The electron repulsion of chlorosilane from density matrices under an energy cap

Chlorosilane, H₃SiCl, has Si–Cl in that order along the threefold axis z, and one H in the yz plane. It has Si–H = 1.49 Å, Si–Cl = 2.08 Å and ∠HSiCl = 109°. Ĥ is the Coulomb Hamiltonian of 12 electrons (22 more are frozen) in 8 orbitals: 8a₁² 3e⁴ 9a₁² 4e⁴ of Hartree–Fock (RHF) in cc-pVDZ, and the lowest 2 of the 4 virtual combinations closest to the STO-3G space. Its rounded integrals define a finite-basis problem, not the continuum one. Energies are in mEh, with totals counted from E(RHF) = −750.222 Eh. The Fock levels are 8a₁ −733 (50% on Si), 3e −527 (41% on H), 9a₁ −526 (67% on Cl), 4e −450 (71% on Cl), 10a₁ 288 (67% on Si) and 11a₁ 426 (54% on Si). Percentages are uncertified weights of orbitals on sets of like atoms and, below, of vectors in excitations i → a of the RHF determinant (only the largest are listed).

ψ is the lowest of 184 ¹A′ states (in Cs), and A is the electron repulsion, Σ1/r_ij over pairs of the 12 active electrons (in Eh). Operators are projected on these states. Enclose ⟨A⟩ in ψ by semidefinite programs over the 616 elements of the one- and two-electron density matrices, given the electron number N, the spin S and an upper bound U on the energy. Bounds are rounded outwards. Widths are taken from the printed bounds; other table entries, intermediate steps and diagnostics use unrounded values.

On the ¹A′ states, verified factorizations give A₋ = 18.29 ≤ A ≤ A₊ = 21.47. Every state has ⟨O†O⟩ ≥ 0 for O ~ aa (D), a†a† (Q) and a†a (G), and ⟨O†O + OO†⟩ ≥ 0 for aaa (T1). For O ~ a†a that keep its spin and spatial symmetry, the eigenstate ψ also obeys 16 Brillouin equations ⟨[Ĥ, O]⟩ = 0 (B) and, being the lowest, stability, ⟨[O†, [Ĥ, O]]⟩ ≥ 0 (St). So ⟨A⟩ lies between the extremes of A over all density matrices that pass these tests and have ⟨Ĥ⟩ ≤ U; no gap is needed. With U = −13.53, from full CI, verified dual solutions give these intervals, whose widths are in units of 0.0202, the distance from RHF's 19.0493 to the uncertified true 19.0291:
conditions | largest block | seconds | energy ≥ | ⟨A⟩ | width
D and occupations ≤ 2 | 24 | 0.89 | −6324 | [12.27, 19.66] | 370
DQ | 24 | 1.6 | −22.5 | [18.92, 19.12] | 9.9
DQG | 40 | 3.7 | −14.20 | [19.002, 19.056] | 2.7
DQG + B | 40 | 4.1 | −14.20 | [19.023, 19.035] | 0.59
DQG + T1 | 94 | 13 | −13.81 | [19.012, 19.047] | 1.7
DQG + T1 + B | 94 | 11 | −13.81 | [19.0253, 19.0329] | 0.38

B removes 78% of the DQG width. It cannot raise the energy bound, since the relaxed set is closed under orbital rotations. T1 takes the distance from that bound to U from 0.67 to 0.28, for which a square-root law predicts a width of 0.054×√(0.28/0.67) ≈ 0.035; it is 0.035. Keeping occupations between 0 and 2, DQG + B gives [19.022, 19.036] without D, [18.990, 19.044] without Q and [18.993, 19.047] without G.

On states of this N and S, with the squares O†O sorted by O's spin, the DQG certificates read, with rounded multipliers, A − 19.002 ⪰ 0.0192(U − Ĥ) + squares, whose mean in ψ includes 44% from triplet G, 24% from singlet G and 15% from singlet Q; and 19.056 − A ⪰ 0.0202(U − Ĥ) + squares, whose mean in ψ includes 57% from triplet G, 19% from singlet Q and 14% from singlet G. DQG's extreme one-electron density matrices (uncertified) differ most in:
element | at the minimum | in ψ | at the maximum
9a₁–10a₁ | 0.040 | 0.015 | −0.010
8a₁–10a₁ | −0.013 | 0.009 | 0.034
8a₁–11a₁ | −0.013 | 0.006 | 0.025
9a₁–11a₁ | −0.006 | 0.007 | 0.020
The minimum has |⟨[Ĥ, O]⟩| = 37 for the rotation of 8a₁ into 10a₁, and a violated doublet T1 condition, led by a(9a₁) a(10a₁) a(10a₁). The maximum has |⟨[Ĥ, O]⟩| = 38 for the rotation of 8a₁ into 10a₁, and a violated doublet T1 condition, led by a(8a₁) a(11a₁) a(10a₁).

Looser caps give these intervals, beside the extremes over genuine states under the same cap:
cap U | all ¹A′ states (uncertified) | DQG | DQG + B | DQG + B + St
none | – | [18.29, 21.47] | [18.69, 21.05] | [18.74, 20.36]
0 (RHF) | [18.92, 19.15] | [18.91, 19.16] | [19.004, 19.061] | [19.004, 19.061]
−13.4 (CISD) | [19.017, 19.041] | [19.000, 19.058] | [19.022, 19.035] | [19.022, 19.035]
−13.53 (full CI) | [19.0276, 19.0306] | [19.002, 19.056] | [19.023, 19.035] | [19.023, 19.035]

Under the RHF and CISD caps, DQG + B gives a narrower interval than perfect knowledge of which density matrices belong to states would. With no cap, B and St leave 51% of DQG's interval, and B alone 74%. The RHF value, 19.04931, is first excluded by DQG + B, and DQG + T1 + B proves that correlation in this space lowers ⟨A⟩ by 0.0164 to 0.0241 Eh.